Weighted clusters for the spin-1/2 Heisenberg model in a field on a modulated checkerboard lattice, J = (1, 0.8, 0.3), h = 1.5

Spins 1/2 sit on an infinite checkerboard lattice with a periodic pattern of couplings. Its 2D cell has two sites (A, B), and A(1,0) is A shifted by (1,0) cells. Each cell's six bonds form three symmetry classes:
class 1, J₁ = 1: A–A(1,0) (making chains)
class 2, J₂ = 0.8: A–B, A–B(−1,0), A–B(0,−1), A–B(−1,−1) (making a connected net)
class 3, J₃ = 0.3: B–B(0,1) (making chains)
H = Σ J Sᵢ·Sⱼ − h Σ Sᶻᵢ counts each bond once, with h = 1.5 and ħ = 1. Bound the ground-state energy per site, e.

Bounds are rounded outwards (lower ones down, upper ones up), and the levels in the term-by-term sum down; a tiny safety margin can shift even round values. Unless stated otherwise, gaps and percentages come from the printed numbers.

Let c₁, c₂, c₃ be the means of ⟨S·S⟩ over each class and m(A), m(B) those of ⟨Sᶻ⟩ over each letter's sites. Then e = 0.5 c₁ + 1.6 c₂ + 0.15 c₃ − 0.75 m(A) − 0.75 m(B). Let each bond take the field (15/52)|J| from an A site and (15/38)|J| from a B site. One bond splits by its total Sᶻ, with levels −0.75, 0.25, −1/26, 7/13 in class 1; −0.2 ± √(0.4² + (21/494)²), −181/2470, 1169/2470 in class 2; −0.225, 0.075, −33/760, 147/760 in class 3. Term by term, e ≥ −(1/2) × 0.75 − 2 × 0.6023 − (1/2) × 0.225 = −1.6921.

Any state bounds e from above. These repeat a unit along the given cell vectors, perhaps with commuting or disjoint gates on top, so that interval arithmetic can evaluate them on the infinite lattice.
optimized unit | repeated by | e ≤
four unentangled spins | (1,1) (1,−1) | −0.4631
four spins with 12 commuting gates exp(−iθSᶻSᶻ), one a bond, in local axes | (1,1) (1,−1) | −0.5728
one 16-site cluster | (3,−2) (1,2) | −0.5671
one 16-site cluster joined by four 4-site gates | (3,−2) (1,2) | −0.5863

For Anderson's cluster bound, spread one cell's total couplings, 1 for c₁, 3.2 for c₂, 0.3 for c₃, −1.5 for m(A) and −1.5 for m(B), over the matching terms in a cluster, to make an operator W. Averaged over its symmetry copies, ⟨W⟩ = 2e in the ground state, so e ≥ λ/2 for its lowest eigenvalue λ. The weights can be tuned, and other terms added with weights that cancel over equivalent places, since neither changes that average. These are six of 50 clusters tried with tuned weights, each the best trade-off of bound and simplicity in its size range, except V, picked as a weaker contrast:
I, a class-2 bond with four of its eight neighbours: A, B, A(1,0), B(0,−1), B(−1,0), A(−1,0)
II, A with its six neighbours: A, A(1,0), A(−1,0), B, B(−1,0), B(0,−1), B(−1,−1)
III, a tetrahedron with six of its twelve neighbours: A, B, A(1,0), B(0,−1), A(−1,0), A(2,0), B(1,0), B(−1,0), B(1,−1), B(−1,−1)
IV, a triangle with nine of its ten neighbours: A, B, A(1,0), B(0,−1), B(1,0), B(−1,0), B(1,−1), B(−1,−1), A(−1,0), A(2,0), A(0,1), A(1,1)
V, a class-3 bond with six of its eight neighbours and four further sites: B, B(0,1), B(0,−1), B(0,2), A, A(1,0), A(0,2), A(1,2), B(1,0), B(−1,0), B(1,1), B(−1,1)
VI, a tetrahedron with ten of its twelve neighbours: A, B, A(1,0), B(0,−1), A(−1,0), A(2,0), B(1,0), B(−1,0), B(1,−1), B(−1,−1), A(0,1), A(0,−1), A(1,1), A(1,−1)

The table has certified lower bounds on e, with the number of free weights in brackets. The gap is from a row's best bound to the best trial state's energy, relative to that energy's magnitude, 0.5863.
cluster | sites | bonds by class | equal weights | tuned weights | added pair terms | added three-site terms | gap | seconds
I | 6 | 2+6+1 | −0.7418 | −0.6479 (10) | −0.6474 (26) | −0.6469 (68) | 10% | 0.4
II | 7 | 2+8+2 | −0.7033 | −0.6365 (2) | −0.6355 (4) | −0.6348 (8) | 8.3% | 0.7
III | 10 | 3+12+3 | −0.6890 | −0.6242 (6) | −0.6229 (16) | −0.6168 (52) | 5.2% | 3
IV | 12 | 4+16+3 | −0.7016 | −0.6183 (15) | −0.6157 (55) | not run | 5.0% | 5
V | 12 | 2+12+5 | −0.7549 | −0.7126 (6) | −0.7126 (18) | −0.7126 (54) | 22% | 2
VI | 14 | 5+20+3 | −0.7081 | −0.6174 (10) | −0.6147 (32) | not run | 4.8% | 14
On VI, tuned weights close 74% of the gap from −0.7081 and added pair terms 2.2%. The 10 sites of III beat the 12 of V by 0.0958.

Number the sites of VI from 1 to 14. Each row's terms share its weight evenly.
for | terms | equal weight | mean in a ground state of that W | tuned weight
c₁ | 1–3 | 0.2 | 0.029 | 0.485
c₁ | 1–5, 3–6 | 0.4 | −0.561 | 0.477
c₁ | 11–13, 12–14 | 0.4 | −0.676 | 0.038
c₂ | 1–2, 1–4, 2–3, 3–4 | 0.64 | −0.249 | 1.344
c₂ | 1–8, 1–10, 3–7, 3–9 | 0.64 | −0.232 | 0.851
c₂ | 2–11, 2–13, 4–12, 4–14 | 0.64 | 0.015 | 0.424
c₂ | 5–8, 5–10, 6–7, 6–9 | 0.64 | 0.191 | 0.547
c₂ | 7–13, 8–11, 9–14, 10–12 | 0.64 | −0.131 | 0.034
c₃ | 2–4 | 0.1 | 0.250 | 0.054
c₃ | 7–9, 8–10 | 0.2 | 0.208 | 0.246
m(A) | 1, 3 | −0.375 | −0.270 | −1.043
m(A) | 5, 6 | −0.375 | 0.333 | −0.248
m(A) | 11, 12, 13, 14 | −0.75 | 0.035 | −0.209
m(B) | 2, 4 | −0.5 | 0.465 | −0.935
m(B) | 7, 8, 9, 10 | −1 | 0.450 | −0.565
Equal weights let c₂ be −0.249 on 1–2 but 0.191 on the equivalent 5–8. Tuning gives these two terms the weights 0.34 and 0.14, and both means become −0.059 in a mixture of the tuned W's lowest states. For total Sᶻ = 0, 1, 2, 3, 4, W's lowest levels are −1.2292, −1.2331, −1.2348, −1.2348, −1.2171, and no other sector goes below the least of them. With these rounded weights, interval Cholesky factorization proves W ≥ −1.2349, so e ≥ −0.6175. The table's −0.6174 comes from a separate certificate, with the weights tuned to seven decimals.

That optimum still tells apart operators that the lattice makes equivalent. Added terms equalize the sets (a), (b) and (c) in turn, each the best of up to four tried, using eight of the 22 further free weights.
set | added terms | mean just before its turn | weight
(a) | Sᶻ₁Sᶻ₃ | −0.150 | 0.367
(a) | Sᶻ₃Sᶻ₆, Sᶻ₁Sᶻ₅ | −0.151 | −0.277
(a) | Sᶻ₁₁Sᶻ₁₃, Sᶻ₁₂Sᶻ₁₄ | −0.213 | −0.09
(b) | SˣSˣ + SʸSʸ on 1–7, 1–9, 3–8, 3–10 | 0.022 | −0.114
(b) | SˣSˣ + SʸSʸ on 2–5, 2–6, 4–5, 4–6 | 0.037 | 0.113
(b) | SˣSˣ + SʸSʸ on 7–11, 8–13, 9–12, 10–14 | 0.034 | 0.001
(c) | Sᶻ₁Sᶻ₂, Sᶻ₁Sᶻ₄, Sᶻ₂Sᶻ₃, Sᶻ₃Sᶻ₄ | −0.011 | 0.814
(c) | Sᶻ₁Sᶻ₈, Sᶻ₁Sᶻ₁₀, Sᶻ₃Sᶻ₇, Sᶻ₃Sᶻ₉ | −0.010 | −0.216
(c) | Sᶻ₂Sᶻ₁₁, Sᶻ₄Sᶻ₁₂, Sᶻ₂Sᶻ₁₃, Sᶻ₄Sᶻ₁₄ | −0.013 | −0.282
(c) | Sᶻ₅Sᶻ₈, Sᶻ₅Sᶻ₁₀, Sᶻ₆Sᶻ₇, Sᶻ₆Sᶻ₉ | −0.016 | −0.333
(c) | Sᶻ₈Sᶻ₁₁, Sᶻ₁₀Sᶻ₁₂, Sᶻ₇Sᶻ₁₃, Sᶻ₉Sᶻ₁₄ | −0.009 | 0.017
The 15 earlier weights are now 0.363, 0.561, 0.076, 1.221, 0.797, 0.621, 0.548, 0.013, 0.118, 0.182, −1.165, −0.114, −0.221, −1.087, −0.413. With this rounding, W ≥ −1.2305, so e ≥ −0.6153, a gain of 0.0022. With unrounded weights, the three steps bring 63%, 19% and 18% of the gain. The table's −0.6147 comes from a separate certificate, with all 32 free weights tuned to seven decimals.

The best lower bound is the table's entry for VI with added pair terms, whose certificate isn't printed. So −0.6147 ≤ e ≤ −0.5863, which is 0.1232 to 0.1516 below the unentangled state's −0.4631. Diagonalizing 16 sites with periods (2,2) (2,−2) gives an uncertified −0.6078.
uncertified mean | optimum of cluster VI | best trial state | difference × coefficient in e
c₁ | −0.4273 | −0.3749 | 0.0262
c₂ | −0.0605 | −0.0367 | 0.0381
c₃ | 0.2362 | 0.2321 | −0.0006
m(A) | −0.0060 | 0.0360 | −0.0315
m(B) | 0.4588 | 0.4640 | −0.0039
The last column adds up to 0.0283, which differs from cluster VI's gap of 0.0284 owing to rounding.

Retuning cluster IV, without added terms, at other values of h gives these bounds, beside some of its uncertified means:
h | e ≥ | m(A) | m(B)
0 | −0.4577 | 0.00 | 0.00
0.5 | −0.4755 | −0.03 | 0.16
1 | −0.5252 | −0.03 | 0.31
2 | −0.7404 | 0.03 | 0.47
2.5 | −0.8702 | 0.08 | 0.47
3.5 | −1.2001 | 0.25 | 0.50
Used as a trial state at another h, the original ground state has energy e + (−0.5 m(A) − 0.5 m(B))(h − 1.5), which can't be below that row's bound. Since e ≤ −0.5863, h = 2.5 gives 0.5 m(A) + 0.5 m(B) ≤ (−0.8702 + 0.5863)/(−1) ≤ 0.284 and h = 1 gives 0.5 m(A) + 0.5 m(B) ≥ (−0.5252 + 0.5863)/0.5 ≥ 0.122.